Contact forces on a line: energy bounds for ABCD with masses 6 : 2 : 1 : 2

Particles on a continuous line, at zero total momentum, have H = Σpᵢ²/2mᵢ − Σgᵢⱼ δ(xᵢ − xⱼ), with ħ = 1, masses m_A = 6, m_B = 2, m_C = 1 and m_D = 2, and couplings g_AB = 1, g_AC = −1, g_AD = 3, g_BC = 1, g_BD = 1 and g_CD = 1. Bound the bottom E of the spectrum of ABCD, and test its stability.

Bounds given as decimals are rounded outwards (lower ones down, upper ones up), and decimal values of ε down. Percentages come from the printed numbers.

Pairs. If the kinetic energy is shared out as Σaᵢⱼpᵢⱼ², with pᵢⱼ conjugate to xᵢ − xⱼ, each attractive pair contributes at least −g²/4a. With μ the reduced mass, the naive a = 1/(6μ) drops the pairs' overall motion, and Hall and Post's a = (mᵢ + mⱼ)/(2μΣm) does not. Their optimized version also mixes spectators' momenta into each pᵢⱼ (particles are numbered alphabetically). Percentages are gaps to the best upper bound, relative to its size.
The attractive pairs AB, AD, BC, BD and CD get a = (1/9, 1/9, 1/4, 1/6, 1/4) and E ≥ −9/4 − 81/4 − 1 − 3/2 − 1 = −26 (171%), or a = (8/33, 8/33, 9/44, 2/11, 9/44) and E ≥ −33/32 − 297/32 − 11/9 − 11/8 − 11/9 ≥ −14.132 (47%). With p₁₂ = (p₁ − p₂)/2 + (19/110)p₃ + (43/110)p₄, p₁₄ = (p₁ − p₄)/2 + (1/5)p₂ + (7/40)p₃, p₂₃ = (p₂ − p₃)/2 + (135/418)p₁ + (67/209)p₄, p₂₄ = (p₂ − p₄)/2 − (5/18)p₁ − (2/21)p₃ and p₃₄ = (p₃ − p₄)/2 − (85/197)p₁ − (73/197)p₂, the shares can be a = (0.18260, 0.32069, 0.35613, 0.18100, 0.32550), rounded down, and E ≥ −11.237 (17%).

Orderings. Cut space into the orderings of the particles, and split each contact's g into shares y and y′ for the two orderings that meet there. In one ordering, give the particles numbers u that step up by y from left to right. Completing the squares |∂ᵢΨ + 2mᵢuᵢΨ|², with Σmu shifted to 0, absorbs those shares and leaves the energy ε = −2[Σmu² − (Σmu)²/Σm], so E ≥ min ε. One choice is y = g/2. Another is Barta's, 2mᵢuᵢ = −∂ᵢ ln ψ for ψ = exp(−Σκᵢⱼ|xᵢ − xⱼ|) with κ = μg, and then ε is ψ's local energy. Mirror images are counted together.
Here κ = 3/2 (AB), −6/7 (AC), 9/2 (AD), 2/3 (BC), 1 (BD) and 2/3 (CD).
ordering | ε for y = g/2 | 2mu from ψ | its ε
ABCD | −82/11 | −36/7, −1/6, −6/7, 37/6 | −12.086
ABDC | −64/11 | −36/7, −1/6, 29/6, 10/21 | −8.165
ACBD | −16/11 | −36/7, −46/21, 7/6, 37/6 | −14.451
ACDB | −16/11 | −36/7, −46/21, 25/6, 19/6 | −11.451
ADBC | −232/11 | −36/7, 17/6, 11/6, 10/21 | −5.165
ADCB | −262/11 | −36/7, 17/6, −6/7, 19/6 | −7.086
BACD | −12/11 | −19/6, −15/7, −6/7, 37/6 | −919/72
BADC | −166/11 | −19/6, −15/7, 29/6, 10/21 | −8.844
BCAD | −80/11 | −19/6, 6/7, −27/7, 37/6 | −13.622
BDAC | −168/11 | −19/6, −25/6, 48/7, 10/21 | −10.879
CABD | −36/11 | −10/21, −48/7, 7/6, 37/6 | −13.879
CBAD | −130/11 | −10/21, −11/6, −27/7, 37/6 | −11.701
Halving is limited by ADCB, where u = (0, 3/2, 2, 5/2) and E ≥ −2[21 − 10²/11] = −262/11 (148%). Barta's choice is limited by ACBD, and gives E ≥ −14.451 (50%).

Best shares. Maximizing min ε, with y + y′ ≥ g at each contact, is a convex problem, whose solution is rounded here. The last column compares its multipliers with the orderings' probabilities in the best one-term trial state, each rounded so that they add up to 1.
ordering | y | ε | probability
ABCD | 0.412, −0.283, 1.654 | −9.716 | 0.017 / 0.013
ABDC | 0.538, 1.192, −0.654 | −9.719 | 0.083 / 0.090
ACBD | −0.826, 1.283, 1.068 | −9.713 | 0.015 / 0.011
ACDB | −0.805, 2.023, −0.068 | −9.711 | 0.023 / 0.019
ADBC | 1.441, −0.192, 0.012 | −9.708 | 0.128 / 0.170
ADCB | 1.437, −1.023, 0.988 | −9.718 | 0.050 / 0.045
BACD | 0.588, −0.376, 1.823 | −9.714 | 0.030 / 0.025
BADC | 0.462, 1.527, −0.823 | −9.712 | 0.177 / 0.176
BCAD | 1.043, −0.624, 1.563 | −9.712 | 0.064 / 0.048
BDAC | −0.142, 1.473, −0.195 | −9.719 | 0.151 / 0.143
CABD | −0.174, 0.631, 1.142 | −9.715 | 0.092 / 0.078
CBAD | −0.043, 0.369, 1.559 | −9.713 | 0.170 / 0.182
So E ≥ −9.719, and with six decimals in y, E ≥ −9.714 (1.1%, 0.09 s).

Upper bounds. The state exp(−Σ c × gap between neighbours) is continuous if each rate c depends only on the two groups that the gap separates, and an ordering then has weight Π1/c, as does its mirror image.
Barta's ψ has c = 36/7 (A|BCD), 19/6 (B|ACD), 10/21 (C|ABD), 37/6 (D|ABC), 223/42 (AB|CD), 22/3 (AC|BD) and 97/42 (AD|BC), and the weighted mean of its unrounded ε gives E ≤ −9.247. Rates (6.1, 3.1, 0.82, 5.7, 5.7, 7, 3) give −9.537, and a sum of six such terms gives −9.606 (4.2 s).

Result. The same method bounds the fragments, whose energies are the break-up thresholds. For the whole cluster, −9.714 ≤ E ≤ −9.606. The thresholds obey E(ABD) ≥ −9.182, E(BC) + E(AD) ≥ −7.084, E(ACD) ≥ −6.774 and E(BCD) ≥ −1.550, and the rest are no lower than the last, so ABCD is stable by at least 0.42.